Ground state of a quantum graph with one independent loop and six Dirichlet ends

The wires are FG, GJ, GO, KO, KO of length 2; AB, BE, EF, EH, HI, IJ, FO, JO of length 3; BC, BD, HK, IO of length 6. On each, the Hamiltonian is −d²/dx². At an end marked O, ψ = 0. At the vertices A to K, ψ is continuous and its outgoing slopes add up to zero. Bound the lowest level λ₁.

Bounds are rounded outwards (lower ones down, upper ones up), and the tabulated energies are rounded up. Gaps come from the printed bounds.

The total length is 58, and cutting AB, BC, BD or BE would isolate a part from O, so rearrangement onto an interval with one free end gives λ₁ ≥ π²/13456 ≥ 0.000733.

The torsion function w solves −w″ = 1. Its vertex values, named after the vertices, obey Σ(own − neighbour's)/ℓ = Σℓ/2, summed over a vertex's wires, of lengths ℓ:

2A − 2B = 9
−2A + 6B − C − D − 2E = 54
−B + C = 18
−B + D = 18
−2B + 6E − 2F − 2H = 27
−2E + 7F − 3G = 24
−F + 3G − J = 6
−2E + 5H − 2I − K = 36
−2H + 5I − 2J = 36
−3G − 2I + 7J = 24
−H + 7K = 30

So (A, B, C, D, E, F, G, H, I, J, K) = (40548, 39153, 44733, 44733, 23808, 10716, 6652, 17370, 12132, 7380, 3810)/310.

wire | ℓ | w, with x from the first end | maximum | ∫w | ∫w²
AB | 3 | 654/5 − x²/2 | 654/5 at A | 3879/10 | 50160.9
BC | 6 | 1263/10 + 6x − x²/2 | 1443/10 at C | 4149/5 | 114934.1
BD | 6 | 1263/10 + 6x − x²/2 | 1443/10 at D | 4149/5 | 114934.1
BE | 3 | 1263/10 − 15x − x²/2 | 1263/10 at B | 3069/10 | 32008.8
EF | 3 | 384/5 − 3899x/310 − x²/2 | 384/5 at E | 169.3 | 10000.6
EH | 3 | 384/5 − 1681x/310 − x²/2 | 384/5 at E | 201.5 | 13642.0
FG | 2 | 5358/155 − 861x/155 − x²/2 | 34.57 at F | 56.7 | 1635.7
GJ | 2 | 3326/155 + 337x/155 − x²/2 | 738/31 at J | 45.9 | 1055.8
HI | 3 | 1737/31 − 1281x/310 − x²/2 | 1737/31 at H | 145.0 | 7080.2
HK | 6 | 1737/31 − 133x/31 − x²/2 | 1737/31 at H | 6912/31 | 9253.2
IJ | 3 | 6066/155 − 1119x/310 − x²/2 | 39.14 at I | 96.7 | 3173.7
FO | 3 | 5358/155 − 3107x/310 − x²/2 | 34.57 at F | 54.1 | 1274.7
GO | 2 | 3326/155 − 1508x/155 − x²/2 | 21.46 at G | 22.1 | 321.5
IO | 6 | 6066/155 − 546x/155 − x²/2 | 39.14 at I | 135.4 | 3832.4
JO | 3 | 738/31 − 399x/62 − x²/2 | 738/31 at J | 38.0 | 622.3
KO | 2 | 381/31 − 319x/62 − x²/2 | 381/31 at K | 13.0 | 109.2
KO | 2 | 381/31 − 319x/62 − x²/2 | 381/31 at K | 13.0 | 109.2

For a positive function, the least value of −w″/w is a lower bound (Barta), so λ₁ ≥ 1/max w ≥ 0.006930. As a trial state, w gives λ₁ ≤ ∫w/∫w² ≈ 3568/364148, at most 0.009799.

Grounding one more vertex (ψ = 0 there) gives a lowest level of at most λ₂. The new torsion function peaks at 58.71 for A, 25.31 for B, 74.13 for C, 74.13 for D, 135/2 for E, 120.2 for F, 135.0 for G, 2739/25 for H, 129.6 for I, 3423/25 for J and 141.6 for K. With B grounded it has A = 9/2, C = 18, D = 18, E = 4887/284, F = 29100/2201, G = 50085/4402, H = 219237/8804, I = 101799/4402, J = 65643/4402, K = 69051/8804 and peaks on HI, so Barta gives λ₂ ≥ 0.0395.

With more digits, the energy of w is 3567.962/364148.5 ≈ 0.009798, and its variance is 58/364148.5 − 0.009798² ≈ 6.327×10⁻⁵. Temple's bound is 0.009798 − 6.327×10⁻⁵/(0.0395 − 0.009798), so λ₁ ≥ 0.007667, above Barta's 0.006930. Each further step solves −v″ = w and replaces w by v. The table gives its energy and variance, and Temple's bound both with λ₂ ≥ 0.0395 and with λ₂ ≥ 0.0548, which an exact count of levels proves.

step | upper | variance | lower, with 0.0395 | with 0.0548 | smaller gap/upper | time so far
1 | 0.009799 | 6.33×10⁻⁵ | 0.007667 | 0.008392 | 14% | <1 ms
2 | 0.0089818 | 9.76×10⁻⁷ | 0.008949 | 0.008960 | 0.24% | 2 ms
3 | 0.00896145 | 2.55×10⁻⁸ | 0.00896061 | 0.00896089 | 0.0062% | 4 ms
4 | 0.0089609084 | 6.8×10⁻¹⁰ | 0.008960886 | 0.008960893 | 0.00017% | 7 ms